Diffusion coefficient of an exclusion process whose hops depend on four neighbours

Each site of an infinite chain is empty (0) or holds a particle (1). Strings of adjacent sites change at these rates:
001000 ⇌ 000100: 1 both ways
001001 ⇌ 000101: 1 both ways
001010 ⇌ 000110: 1 both ways
001011 ⇌ 000111: 3 both ways
011000 ⇌ 010100: 1 both ways
011001 ⇌ 010101: 3 both ways
011010 ⇌ 010110: 1 both ways
011011 ⇌ 010111: 5 both ways
101000 ⇌ 100100: 1 both ways
101001 ⇌ 100101: 5 both ways
101010 ⇌ 100110: 3 both ways
111000 ⇌ 110100: 3 both ways
111010 ⇌ 110110: 5 both ways
111011 ⇌ 110111: 2 both ways
In equilibrium the sites are independent, and 0, 1 have probabilities 3/4, 1/4. Particles are conserved, so there is no gap: if nothing else is conserved, hydrodynamics predicts that a wave of small wave number k relaxes at the rate Dk². Bound the Green–Kubo coefficient D.

Bounds are rounded outwards (lower ones down, upper ones up). Percentages come from the printed bounds, and the one after “at least” is rounded down.

The density is 1/4, and the particle number's variance per site is χ = 3/16. By the Varadhan–Spohn formula, Dχ is the infimum of ΣPc(d + δG)². The sum is over the forward moves, of probability P, rate c and particle displacement d, and δG is the change in any weighted count G of local patterns. G = 0 gives Dχ ≤ (243/4096) + (81/4096) + (81/4096) + (27/4096)(3) + (81/4096) + (27/4096)(3) + (27/4096) + (9/4096)(5) + (81/4096) + (27/4096)(5) + (27/4096)(3) + (27/4096)(3) + (9/4096)(5) + (3/4096)(2) = 1149/4096, so D ≤ 383/256.

Upper bounds. Let N count a pattern, with * for any site. Scaling one count optimally removes b²/A, where b = ΣPc·d·δG and A = ΣPc·δG². For G = N(1*111) − N(111*1), the flux Pc, in units of 1/1048576, splits by (d, δG) as (1, −1): 18144, (1, 0): 252429, (1, 1): 22950, (1, 2): 621. The distinct gains from a pattern of up to 5 sites that contains no 0, alone or less its mirror image:
G | b | A | D ≤
N(1*11) | 27/16384 | 0.06317 | 1.496
N(1**11) | 81/65536 | 171/2048 | 1.496
N(1*111) | 189/65536 | 423/16384 | 1.495
N(1*11) − N(11*1) | 27/8192 | 1053/8192 | 1.496
N(1**11) − N(11**1) | 81/32768 | 0.1029 | 1.496
N(1*111) − N(111*1) | 189/32768 | 0.04156 | 1.492
Together, N(1*111) − N(111*1), N(1**11) − N(11**1) and N(1*11) − N(11*1) have A = [[0.041559,0.030230,0.036049], [0.030230,0.10295,−0.014626], [0.036049,−0.014626,1053/8192]] and b = (189/32768, 81/32768, 27/8192). The weights −A⁻¹b = (−0.196, 0.0382, 0.0336) remove b·A⁻¹b, and give D ≤ 1.492.

Lower bounds. Take other reversible rates a, of either sign, on the same moves, such that forward minus backward rates in a window equal h(window less its last site) − h(window less its first). Then ΣPa·δG = 0 for every G, and Cauchy–Schwarz gives Dχ ≥ (ΣPad)²/Σ(Pa²/c).
With each rule padded to 6 sites, take a = 3 for 001000→000100, 2 for 001001→000101, 3 for 001010→000110, 1 for 001011→000111, 3 for 011000→010100, 2 for 011001→010101, 2 for 011010→010110, 2 for 101000→100100, 1 for 101001→100101, 2 for 101010→100110, 1 for 111000→110100, −2 for 111011→110111, and otherwise 0. Then h = 3[**1**] − [**1*1] − [**111] + [*1**1] − [*1*1*] + [*1*11] − [*111*] + [1**1*] − [1*1**] + [11*1*] − [111**], where brackets test a pattern. So Dχ ≥ (111/256)²/(1407/1280), and D ≥ 0.9121.

Optimizing over all patterns, or all such rates, within a window:
sites | independent choices of a | D ≥ | D ≤ | seconds
2 | – | – | 1.497 | <0.01
3 | – | – | 1.497 | <0.01
4 | – | – | 1.496 | <0.01
5 | – | – | 1.492 | 0.01
6 | 3 | 0.9134 | 1.358 | 0.08
7 | – | – | 1.349 | 0.1
8 | 6 | 0.9810 | 1.344 | 0.7
10 | 21 | 1.229 | – | 1

So 1.229 ≤ D ≤ 1.344, a width of 8.6% of the upper bound. The uncorrelated estimate G = 0 is too high by at least 11%. With the same rates at other densities (a on 8 sites, G on 7):
density | bound from G = 0 | D ≥ | D ≤
1/28 | 1.015 | 1.000 | 1.009
1/10 | 1.103 | 0.9988 | 1.069
1/2 | 2.188 | 1.070 | 1.796
3/4 | 2.372 | 1.561 | 2.031